NH⁷⁺ at a bond length of 2.5, lowest δ state: bounding the mean square distance from the axis from both sides by a moment bootstrap

An electron moves around two fixed nuclei on the z axis: A, of charge 7, at z = −1.25, and B, of charge 1, at z = 1.25. Its distances are a from A and b from B. E is the lowest level with angular momentum 2 about the z axis. In atomic units, without the constant Coulomb energy between A and B,
  H = −∇²/2 + V, with V = −7/a − 1/b.
Take it as known from a trial state that E ≤ −3.08427. The trial state's other means are not bounds, however. The task is to bound the mean square distance from the axis in the exact state, without a basis set.

Use the prolate spheroidal coordinates λ = 2(a + b)/5 and μ = 2(a − b)/5, and let p = λ² − μ², so that λ ≥ 1, −1 ≤ μ ≤ 1 and V = 24μ/(5p) − 32λ/(5p). The lowest state is unique and has no nodes beyond those that its symmetry forces, so it is χ times a function of λ and μ, where χ = (x + iy)². As ∇²χ = 0, ∇²(χf) = χΔf, where Δf = ∇²f + 2∇χ·∇f/χ. Then
  |∇λ|² = 16(λ² − 1)/(25p), |∇μ|² = 16(1 − μ²)/(25p), ∇λ·∇μ = 0, Δλ = 96λ/(25p), Δμ = −96μ/(25p).
The quantity to bound is the mean of O = −25/16 + 25λ²/16 + 25μ²/16 − 25λ²μ²/16. In the trial state, which comes from a large variational calculation, this mean is about 2.13 (computed).

Let ψ be the lowest state, ⟨X⟩ the mean of X with weight |ψ|², and g = ∇ ln(ψ/χ). For any function f, ⟨f(H − E)⟩ = 0, which after integrating by parts reads
  ⟨f|g|²/2 + f(V − E) − Δf/4⟩ = 0.
For any vector field Y, integrating by parts gives
  ⟨Y·g + div Y/2⟩ = 0,
where div includes the weight |χ|², so that div(h∇v) = ∇h·∇v + hΔv. Here Y and ∇f must stay bounded near the charges, have no jumps, and grow at most like a power, so that no boundary term is left. The bootstrap keeps a few of these identities, forgets that they come from a wave function, and allows any probability distribution of the configuration and of g that satisfies them. The bound is the most extreme mean of any allowed distribution. An identity that this distribution already satisfies can't improve it alone. One that it violates may not either, if other distributions tie with it. To prove a bound, add the identities with multipliers, so that f and Y become sums. Completing the square in g gives
  ⟨f(V − E) − Δf/4 + div Y/2 − |Y|²/(2f)⟩ ≤ 0, provided that f ≥ 0.
As f ≥ 0, this stays true with E raised to −3.08427. Call the function in these brackets U. Then if O + U ≥ C everywhere, ⟨O⟩ ≥ C, and if O − U ≤ C everywhere, ⟨O⟩ ≤ C. “Proved” means that this was verified rigorously for all configurations by Bernstein subdivision. Proved bounds are rounded outwards. Limits are for ε → 0⁺, and a vanishing probability can still add to a mean that is large there. The distributions are rounded, so they meet even the kept identities only to within about 3% of their terms.

Each round scans a list of 26 simple identities for single additions, taking each f with its matching Y. It also looks for groups, by adding all the identities up to some degree and, if they gain, dropping the least useful in turn. It sets aside additions that gain too little, are numerically doubtful, or would bring more than 6 new identities or 14 in all. Of the rest it keeps the one with the largest estimate of ln(old gap/new gap)/(n + 1), even if another has a better bound. Here n is the number of identities added, and the gap is to the trial state's mean of O. Any other additions shown are picked afterwards, and only if their bounds are worse and don't nearly tie. The tests on the distributions also come afterwards, and play no part in the choice.

First the lower bound. Start with (1) and (2):
  (1) f = 1: ⟨|g|²⟩/2 + 24⟨μ/p⟩/5 − 32⟨λ/p⟩/5 − E = 0.
  (2) Y = ∇λ: ⟨∇λ·g⟩ + 48⟨λ/p⟩/25 = 0.
These alone give nothing beyond the range of O itself (computed).

Round 1. Some of the candidate identities:
  (3) Y = ∇μ: ⟨∇μ·g⟩ − 48⟨μ/p⟩/25 = 0.
  (4) f = μ: ⟨μ|g|²⟩/2 + 24⟨μ/p⟩/25 − 32⟨λμ/p⟩/5 + 24⟨μ²/p⟩/5 − E⟨μ⟩ = 0.
  (5) Y = μ∇λ: ⟨μ∇λ·g⟩ + 48⟨λμ/p⟩/25 = 0.
  (6) Y = λ∇μ: ⟨λ∇μ·g⟩ − 48⟨λμ/p⟩/25 = 0.
  (7) Y = μ∇μ: ⟨μ∇μ·g⟩ + 8⟨1/p⟩/25 − 56⟨μ²/p⟩/25 = 0.
  (8) f = λ: ⟨λ|g|²⟩/2 − 24⟨λ/p⟩/25 − 32⟨λ²/p⟩/5 + 24⟨λμ/p⟩/5 − E⟨λ⟩ = 0.
  (9) Y = λ∇λ: ⟨λ∇λ·g⟩ + 56⟨λ²/p⟩/25 − 8⟨1/p⟩/25 = 0.
Adding identities to those kept so far would give (computed):
  (3): no gain (meaning under about 1% of what is left to gain)
  (7): no gain
  (8) and (9): no gain
  (3), (4), (5), (6) and (7): ⟨O⟩ ≥ 1.10
Keep (3), (4), (5), (6) and (7). Leaving one of them out would give, for example (computed):
  (3), (4), (5) and (6) alone: ⟨O⟩ ≥ 0.33
  (3), (4), (5) and (7) alone: ⟨O⟩ ≥ 0.66
With f = 18.42 − 14.7μ and Y = (55.2 − 47μ)∇λ + (30 + 8λ − 46μ)∇μ, ⟨O⟩ ≥ 1.07 is proved.
The allowed distribution with the smallest ⟨O⟩ is about this one (computed), which no wave function has:
  probability 0.814 at λ = 1.52, μ = −0.61 (1.1 from A), with g = −3.06∇λ − 2.56∇μ
  probability 0.078 at λ = 5, μ = −1 (on the axis, 5.0 from A), with g = −3.09∇λ − 3.5∇μ
  probability 0.065 at λ = 2.4, μ = 1 (on the axis, 1.8 from B), with g = −2.2∇λ − 0.86∇μ
  probability 0.043 at λ = 1.53, μ = 0.55 (1.2 from B), with g = −2.84∇λ − 1.64∇μ

Round 2. Some of the candidate identities, tested on this distribution with E = −3.08427:
  (10) f = λμ: ⟨λμ|g|²⟩/2 + 24⟨λμ²/p⟩/5 − 32⟨λ²μ/p⟩/5 − E⟨λμ⟩ = 0.
    Here the left side is −2.92 + 1.42 + 3.63 − 2.94 ≈ −0.81.
  (11) Y = λμ∇λ: ⟨λμ∇λ·g⟩ + 56⟨λ²μ/p⟩/25 − 8⟨μ/p⟩/25 = 0.
    Here the left side is 1.51 − 1.27 + 0.07 ≈ 0.31.
  (12) Y = μ²∇λ: ⟨μ²∇λ·g⟩ + 48⟨λμ²/p⟩/25 = 0.
    Here the left side is −0.662 + 0.569 ≈ −0.093.
  (8) as above.
    Here the left side is 4.91 − 0.69 − 7.55 − 1.70 + 5.70 ≈ 0.67.
  (9) as above.
    Here the left side is −2.71 + 2.64 − 0.15 ≈ −0.22.
Adding identities to those kept so far would give (computed):
  (10) and (11): no gain
  (12): ⟨O⟩ ≥ 1.35
  (8) and (9): ⟨O⟩ ≥ 1.11
Keep (12). With f = 4.83 − 3.9μ and Y = (17.5 − 11.7μ − 4μ²)∇λ + (12 − 0.3λ − 13μ)∇μ, ⟨O⟩ ≥ 1.33 is proved.
The allowed distribution with the smallest ⟨O⟩ is about this one (computed), which no wave function has:
  probability 0.927 at λ = 1.57, μ = −0.63 (1.2 from A), with g = −3.2∇λ − 2.71∇μ
  probability 0.066 at λ = 1.54, μ = 0.74 (1.0 from B), with g = −3.42∇λ − 0.99∇μ
  probability 0.007 at λ = 2.1, μ = 1 (on the axis, 1.4 from B), with g = −1.94∇λ + 1.75∇μ

Round 3. Some of the candidate identities, tested on this distribution with E = −3.08427:
  (13) Y = λμ∇μ: ⟨λμ∇μ·g⟩ + 8⟨λ/p⟩/25 − 56⟨λμ²/p⟩/25 = 0.
    Here the left side is 0.452 + 0.244 − 0.704 ≈ −0.008.
  (14) f = λ²: ⟨λ²|g|²⟩/2 + 8⟨1/p⟩/25 − 56⟨λ²/p⟩/25 − 32⟨λ³/p⟩/5 + 24⟨λ²μ/p⟩/5 − E⟨λ²⟩ = 0.
    Here the left side is 7.4 + 0.2 − 2.7 − 12.1 − 3.0 + 7.6 ≈ −2.6.
  (15) Y = λ²∇λ: ⟨λ²∇λ·g⟩ + 64⟨λ³/p⟩/25 − 16⟨λ/p⟩/25 = 0.
    Here the left side is −3.61 + 4.83 − 0.49 ≈ 0.73.
  (8) as above.
    Here the left side is 4.69 − 0.73 − 7.68 − 1.91 + 4.85 ≈ −0.78.
  (16) f = μ²: ⟨μ²|g|²⟩/2 − 8⟨1/p⟩/25 + 56⟨μ²/p⟩/25 − 32⟨λμ²/p⟩/5 + 24⟨μ³/p⟩/5 − E⟨μ²⟩ = 0.
    Here the left side is 1.22 − 0.16 + 0.45 − 2.01 − 0.46 + 1.27 ≈ 0.31.
  (17) Y = μ²∇μ: ⟨μ²∇μ·g⟩ + 16⟨μ/p⟩/25 − 64⟨μ³/p⟩/25 = 0.
    Here the left side is −0.192 − 0.162 + 0.244 ≈ −0.110.
  (18) Y = λ²∇μ: ⟨λ²∇μ·g⟩ − 48⟨λ²μ/p⟩/25 = 0.
    Here the left side is −1.18 + 1.20 ≈ 0.02.
  (9) as above.
    Here the left side is −2.30 + 2.69 − 0.16 ≈ 0.23.
Adding identities to those kept so far would give (computed):
  (13): no gain
  (14) and (15): no gain
  (8) and (9): no gain
  (8), (13), (14), (16), (17) and (18): ⟨O⟩ ≥ 1.97
  (16): ⟨O⟩ ≥ 1.45
Keep (8), (13), (14), (16), (17) and (18). Leaving one of them out would give, for example (computed):
  (8), (13), (16), (17) and (18) alone: ⟨O⟩ ≥ 1.46
With f = 89.59 − 3.6λ − 21.77μ + 0.5λ² − 18.4μ² and Y = (256.53 − 70.5μ − 61.7μ²)∇λ + (234 − 22.8λ − 113μ + 8λ² + 6λμ − 60μ²)∇μ, ⟨O⟩ ≥ 1.956 is proved.

Now the upper bound. Start with (1) and (2).
No bound is found with these alone, so the search first adds (14) and (15).
With f = 0.73λ² − 0.73 and Y = (1 + 0.9λ²)∇λ, ⟨O⟩ ≤ 6 is proved.

Round 1. Adding identities to those kept so far would give (computed):
  (6) and (7): ⟨O⟩ ≤ 2.6
  (8) and (9): ⟨O⟩ ≤ 3.4
  (3): ⟨O⟩ ≤ 4.5
  (6): ⟨O⟩ ≤ 3.8
  (11): ⟨O⟩ ≤ 5.7
  (7): ⟨O⟩ ≤ 3.5
Keep (6) and (7). With f = 1.36 + 1.35λ² and Y = (6 + 3.3λ²)∇λ + (7λ − 1.6μ)∇μ, ⟨O⟩ ≤ 2.66 is proved.
The allowed distribution with the largest ⟨O⟩ is about this one (computed), which no wave function has:
  probability 0.933 at λ = 1.64, μ = −0.53 (1.4 from A), with g = −2.98∇λ − 2.47∇μ
  probability 0.053 at λ = 1.5, μ = −1 (on the axis, 0.63 from A), with g = −3.05∇λ − 2.75∇μ
  probability 0.008 at λ = 1.2, μ = 1 (on the axis, 0.25 from B), with g = −3.25∇λ − 2.06∇μ
  probability 0.006 at λ = 10, μ = 0 (in the midplane), with g = −2.46∇λ − 0.51∇μ

Round 2. Some of the candidate identities, tested on this distribution with E = −3.08427:
  (8) as above.
    Here the left side is 4.33 − 0.69 − 7.48 − 1.82 + 5.18 ≈ −0.48.
  (3) as above.
    Here the left side is −0.440 + 0.441 ≈ 0.001.
  (9) as above.
    Here the left side is −2.32 + 2.62 − 0.14 ≈ 0.16.
  (4) as above.
    Here the left side is −1.40 − 0.22 + 2.42 + 0.81 − 1.66 ≈ −0.05.
  (5) as above.
    Here the left side is 0.748 − 0.727 ≈ 0.021.
Adding identities to those kept so far would give (computed):
  (8): ⟨O⟩ ≤ 2.47
  (3): ⟨O⟩ ≤ 2.64
  (9): ⟨O⟩ ≤ 2.48
  (4) and (5): ⟨O⟩ ≤ 2.61
Keep (8). With f = 2.63 − 0.8λ + 2.1λ² and Y = (7.42 + 5.4λ²)∇λ + (10λ − 2.3μ)∇μ, ⟨O⟩ ≤ 2.48 is proved.
The allowed distribution with the largest ⟨O⟩ is about this one (computed), which no wave function has:
  probability 0.855 at λ = 1.66, μ = −0.6 (1.3 from A), with g = −3.15∇λ − 2.54∇μ
  probability 0.095 at λ = 2.8, μ = −0.2 (3.3 from A), with g = −2.95∇λ − 1.69∇μ
  probability 0.044 at λ = 1, μ = −0.68 (between A and B, 0.40 from A), with g = −3.26∇λ − 2.94∇μ
  probability 0.006 at λ = 1.1, μ = 1 (on the axis, 0.13 from B), with g = −3.25∇λ − 2.03∇μ

Round 3. Some of the candidate identities, tested on this distribution with E = −3.08427:
  (9) as above.
    Here the left side is −2.55 + 2.68 − 0.15 ≈ −0.02.
  (19) Y = λμ²∇λ: ⟨λμ²∇λ·g⟩ + 56⟨λ²μ²/p⟩/25 − 8⟨μ²/p⟩/25 = 0.
    Here the left side is −0.786 + 0.964 − 0.063 ≈ 0.115.
  (4) as above.
    Here the left side is −1.59 − 0.23 + 2.47 + 0.94 − 1.71 ≈ −0.12.
  (5) as above.
    Here the left side is 0.777 − 0.742 ≈ 0.035.
Adding identities to those kept so far would give (computed):
  (9): ⟨O⟩ ≤ 2.44
  (19): ⟨O⟩ ≤ 2.37
  (4) and (5): ⟨O⟩ ≤ 2.43
Keep (19). With f = 2.37 − 0.5λ + 1.71λ² and Y = (6.75 + 4.3λ² + 1.1λμ²)∇λ + (9λ − 1.5μ)∇μ, ⟨O⟩ ≤ 2.38 is proved.
The allowed distribution with the largest ⟨O⟩ is left out, because once rounded it would make an addition that gains look useless.

Round 4. Some of the candidate identities:
  (20) Y = μ³∇μ: ⟨μ³∇μ·g⟩ + 24⟨μ²/p⟩/25 − 72⟨μ⁴/p⟩/25 = 0.
  (21) Y = λμ²∇μ: ⟨λμ²∇μ·g⟩ + 16⟨λμ/p⟩/25 − 64⟨λμ³/p⟩/25 = 0.
  (22) f = λμ²: ⟨λμ²|g|²⟩/2 − 8⟨λ/p⟩/25 + 32⟨λμ²/p⟩/25 − 32⟨λ²μ²/p⟩/5 + 24⟨λμ³/p⟩/5 − E⟨λμ²⟩ = 0.
Adding identities to those kept so far would give (computed):
  (9): ⟨O⟩ ≤ 2.369
  (3): ⟨O⟩ ≤ 2.366
  (3), (16), (18), (20), (21) and (22): ⟨O⟩ ≤ 2.159
Keep (3), (16), (18), (20), (21) and (22). Leaving one of them out would give, for example (computed):
  (3), (16), (18), (20) and (21) alone: ⟨O⟩ ≤ 2.226
  (3), (16), (18), (20) and (22) alone: ⟨O⟩ ≤ 2.230
With f = 22.623 − 0.36λ + 1.7892λ² + 2.85μ² − 3.9λμ² and Y = (68.586 + 4.6λ² − 6.6λμ²)∇λ + (66 − 5.5λ − 9.31μ + 5λ² − 8λμ² − 1.5μ³)∇μ, ⟨O⟩ ≤ 2.16 is proved.

Together, 1.956 ≤ ⟨O⟩ ≤ 2.16.